Magnetization curves of an Ising model on the hexagonal lattice of chains, with J₁, J₂ and J₄

The infinite hexagonal lattice of chains consists of the integer points (x, y, z), with metric R² = 3x² + 3xy + 3y² + 2z². Each site has a spin σ = ±1, and H = Σ J σᵢσⱼ, counting each pair once, with couplings labelled by symmetry class.

class | R² | example | pairs per site
1 | 2 | (0,0,0) to (0,0,1) | 1
2 | 3 | (0,0,0) to (1,0,0) | 3
4 | 8 | (0,0,0) to (0,0,2) | 1

Bound the least energy per site E₀ at each magnetization M from 0 to 1, for (J₁, J₂, J₄) = (10, 7, 1), (10, 7, −2), (8, −3, 3) and (−6, 1, 1).

With spatial averages M = ⟨σ⟩ and C = ⟨σᵢσⱼ⟩, the energy per site is E = J₁C₁ + 3J₂C₂ + J₄C₄. An inequality that holds in every state of a small cluster can be averaged over all the cluster's symmetry images. That makes it a linear constraint on these moments in any configuration, periodic or not. Below, a, b, c, … are the values on a cluster's sites, in order, and brackets give the classes of their pairs. Coexisting domains of two structures attain the chord between their points (M, E). Kanamori's method proves a chord to be E₀ by writing E minus the chord as a sum of nonnegative terms.

For (10, 7, 1), E = 10C₁ + 21C₂ + C₄. A search of periodic cells suggests these structures, with moments (M, C₁, C₂, C₄):
I: σ = −1 only where y + z ≡ 0 mod 2 (2-site cell); (0, −1, −1/3, 1); E = −16
II: σ = −1 only where x − y − z ≡ 0 mod 3 (3-site cell); (1/3, −1/3, −1/3, −1/3); E = −32/3
III: σ = +1 everywhere; (1, 1, 1, 1); E = 32

On the pair a (0,0,0), b (0,0,1) [in class 1], L₁ = ⟨(1−a)(1−b)⟩ = 1 − 2M + C₁ ≥ 0.
On the equilateral triangle a (0,0,0), b (1,0,0), c (0,1,0) [all pairs in class 2], ⟨(a+b+c)²⟩ = 3 + 6C₂ ≥ 1, as the sum is odd, so L₂ = 1 + 3C₂ ≥ 0.
On (0,0,0), (0,0,1), (0,0,2) [ab, bc in class 1; ac in 4], (a+b+c)² ≥ 1 gives L₃ = 1 + 2C₁ + C₄ ≥ 0.
Chord I–II is exact, as E − (16M − 16) = 8L₁ + 7L₂ + L₃ ≥ 0.
On (0,0,0), (0,0,2) [in class 4], L₄ = ⟨(1−a)(1−b)⟩ = 1 − 2M + C₄ ≥ 0.
On (0,0,0), (1,0,0) [in class 2], L₅ = ⟨(1−a)(1−b)⟩ = 1 − 2M + C₂ ≥ 0.
Chord II–III is exact, as E − (64M − 32) = 10L₁ + L₄ + 21L₅ ≥ 0.

So in a field, with energy E − hM, M = 0 for 0 < h < 16, M = 1/3 for 16 < h < 64 and M = 1 for h > 64. A linear program at fixed M also bounds E₀, starting from the range that the one-site moment leaves each term alone (Fréchet's inequalities). The table gives its bound at the M of I and II as larger clusters are admitted, and the worst gap there, relative to the 16 by which I beats a random arrangement with the same M, which has E = 0.

M | 0 | 1/3 | gap
each term alone (Fréchet) | −32 | −32/3 | 100%
plus L on ≤ 3 sites | −16 | −32/3 | 0

For (10, 7, −2), E = 10C₁ + 21C₂ − 2C₄. The candidates are:
I: M = 0, E = −19
IV: σ = −1 only where 2x − 2y + 3z ≡ 0, 1 mod 6 (6-site cell); (1/3, −1/3, −1/3, 1); E = −37/3
III: M = 1, E = 29

Chord I–IV is exact, as E − (20M − 19) = 10L₁ + 7L₂ + 2(1 − C₄) ≥ 0.
Chord IV–III is exact, as E − (62M − 33) = 10L₁ + 21L₅ + 2(1 − C₄) ≥ 0.
So M = 0 for 0 < h < 20, M = 1/3 for 20 < h < 62 and M = 1 for h > 62. At M = 0 the linear program's bound, with Fréchet's inequalities always kept, drops from −19 to −33 without L₂. No other single L matters there.

For (8, −3, 3), E = 8C₁ − 9C₂ + 3C₄. The candidates are:
V: σ = −1 only where z ≡ 0 mod 2 (2-site cell); (0, −1, 1, 1); E = −14
VI: σ = −1 only where z ≡ 0 mod 3 (3-site cell); (1/3, −1/3, 1, −1/3); E = −38/3
III: M = 1, E = 2

Chord V–VI is exact, as E − (4M − 14) = 2L₁ + 3L₃ + 9(1 − C₂) ≥ 0.
Chord VI–III is exact, as E − (22M − 20) = 8L₁ + 3L₄ + 9(1 − C₂) ≥ 0.
So M = 0 for 0 < h < 4, M = 1/3 for 4 < h < 22 and M = 1 for h > 22. At M = 0 the linear program's bound drops from −14 to −20 without L₃. No other single L matters there.

For (−6, 1, 1), E = −6C₁ + 3C₂ + C₄. The candidates are:
VII: σ = +1 only where x − y ≡ 0 mod 3 (3-site cell); (−1/3, 1, −1/3, 1); E = −6
VIII: σ = −1 only where x − y ≡ 0 mod 3 (3-site cell); (1/3, 1, −1/3, 1); E = −6
III: M = 1, E = −2

On the sites of L₃, (a−b+c)² ≥ 1 gives L₆ = 1 − 2C₁ + C₄ ≥ 0.
Chord VII–VIII is exact, as E + 6 = L₂ + L₆ + 4(1 − C₁) ≥ 0.
Chord VIII–III is exact, as E − (6M − 8) = 3L₅ + L₆ + 4(1 − C₁) ≥ 0.
So M = 1/3 for 0 < h < 6 and M = 1 for h > 6. At M = 1/3 the linear program's bound drops from −6 to −22/3 without L₆. No other single L matters there.

The searches whose results were kept took under 0.01 s, with candidate clusters and inequalities already listed.